Ising complete graph of seven spins with a mode that stretches one bond and shortens another

With Pauli matrices X, Y, Z, and no cut-off on the quanta, whose energy is the unit,
H = h + a†a + gV(a + a†), g = 0.4,
h = 0.25(X₁ + X₂ + X₃ + X₄ + X₅ + X₆ + X₇) + Z₁Z₂ + Z₁Z₃ + Z₁Z₄ + Z₁Z₅ + Z₁Z₆ + Z₁Z₇ + Z₂Z₃ + Z₂Z₄ + Z₂Z₅ + Z₂Z₆ + Z₂Z₇ + Z₃Z₄ + Z₃Z₅ + Z₃Z₆ + Z₃Z₇ + Z₄Z₅ + Z₄Z₆ + Z₄Z₇ + Z₅Z₆ + Z₅Z₇ + Z₆Z₇,
V = −Z₁Z₂ + Z₂Z₇.
Enclose the lowest energy E.

Bounds are rounded outwards (lower ones down, upper ones up). Gaps come from the printed numbers.

h has the lowest level −4.183. With |A|² = A†A, dropping |a + gV|² leaves h − 0.16V² ≥ −4.659, where
V² = 2 − 2Z₁Z₇.
The bound ignores the commutators
C = [h, V] = 0.5i(Y₁Z₂ + Z₁Y₂ − Y₂Z₇ − Z₂Y₇),
D = [V, C] = −X₁ − X₇ − 2X₂ + 2Z₁X₂Z₇,
C†C = 1 + 0.5(X₁X₂ − Y₁Y₇ − Z₁Z₇ + X₂X₇).

Eigenstates have ⟨[H, Va]⟩ = ⟨(C − V)a − gV²⟩ = 0. Adding cg times this and its adjoint turns the square into |a + g(1 − c)V − gcC|², and leaves h − g²[(1 + c²)V² − c(1 − c)D + c²C†C]. Its lowest level, a lower bound on E for any c, is at least −4.614 at c = 0.1, −4.602 at 0.15, −4.596 at 0.2, −4.598 at 0.25 and −4.607 at 0.3 (near the best of eleven values tried, 60 ms in all). For c = 0.2 the operator is
h − 0.1664V² + 0.0256D − 0.0064C†C = −0.3392 + 0.2244(X₁ + X₇) + 0.1988X₂ + 0.25(X₃ + X₄ + X₅ + X₆) − 0.0032(X₁X₂ − Y₁Y₇ + X₂X₇) + Z₁Z₂ + Z₁Z₃ + Z₁Z₄ + Z₁Z₅ + Z₁Z₆ + Z₂Z₃ + Z₂Z₄ + Z₂Z₅ + Z₂Z₆ + Z₂Z₇ + Z₃Z₄ + Z₃Z₅ + Z₃Z₆ + Z₃Z₇ + Z₄Z₅ + Z₄Z₆ + Z₄Z₇ + Z₅Z₆ + Z₅Z₇ + Z₆Z₇ + 1.336Z₁Z₇ + 0.0512Z₁X₂Z₇.

The adiabatic bound works with the coordinate q = (a + a†)/2 instead. The zero-point energy of an oscillator of frequency κ gives a†a ≥ (1 − κ²)q² − (1 − κ)/2, and what is left can be minimized at each q. The lowest level of h + 0.8qV is concave in q, so it lies above its chords, and its slope is at most 1.6 in size. At q = 0, ±0.2, …, ±1 it is at least −4.183, −4.268, −4.481, −4.752, −5.047, −5.351. With κ = 0.35 the worst piece is −3.831 − 1.52q + 0.8775q² − 0.325, at q ≈ 0.866, so E ≥ −4.815. A finer and wider grid gives −4.813 at κ = 0.35, and a coherent state at q = 0.75 gives E ≤ −4.408.

Ritz gives −4.409 with 1 quantum, −4.485 with 2 and −4.51236 with 4. From below, E ≥ x if every 128×128 pivot Fₙ = h + n − x − (n + 1)g²VFₙ₊₁⁻¹V is positive, where a completed square shows Fₙ ≥ n/2 for large n. With that and Ritz at 16 quanta, E is in [−4.5132158, −4.5132157] (0.3 s). Relative to the shift from h's level (≈ 0.330) the gaps are 44% (square), 25% (commutator) and 91% (adiabatic).

uncertified means | h | V² | D | C†C
lowest level at c = 0 | −4.11 | 3.45 | 3.76 | 1.47
at c = 0.2 | −4.10 | 3.47 | 3.61 | 1.45
Ritz state, with ⟨a†a⟩ ≈ 0.37 | −3.99 | 3.47 | 2.33 | 1.59

As g varies, with the lower bounds on the left:
g | square | commutator (c) | adiabatic (κ) | E | coherent state
0.1 | −4.207 | −4.203 (0.25) | −4.219 (0.93) | [−4.197, −4.196] | −4.182
0.2 | −4.283 | −4.267 (0.25) | −4.331 (0.75) | [−4.244, −4.243] | −4.182
0.3 | −4.429 | −4.393 (0.2) | −4.529 (0.5) | [−4.340, −4.339] | −4.202
0.4 | −4.659 | −4.596 (0.2) | −4.813 (0.35) | [−4.514, −4.513] | −4.408
0.6 | −5.394 | −5.271 (0.2) | −5.620 (0.15) | [−5.186, −5.185] | −5.161
0.8 | −6.480 | −6.326 (0.1) | −6.741 (0.1) | [−6.269, −6.268] | −6.263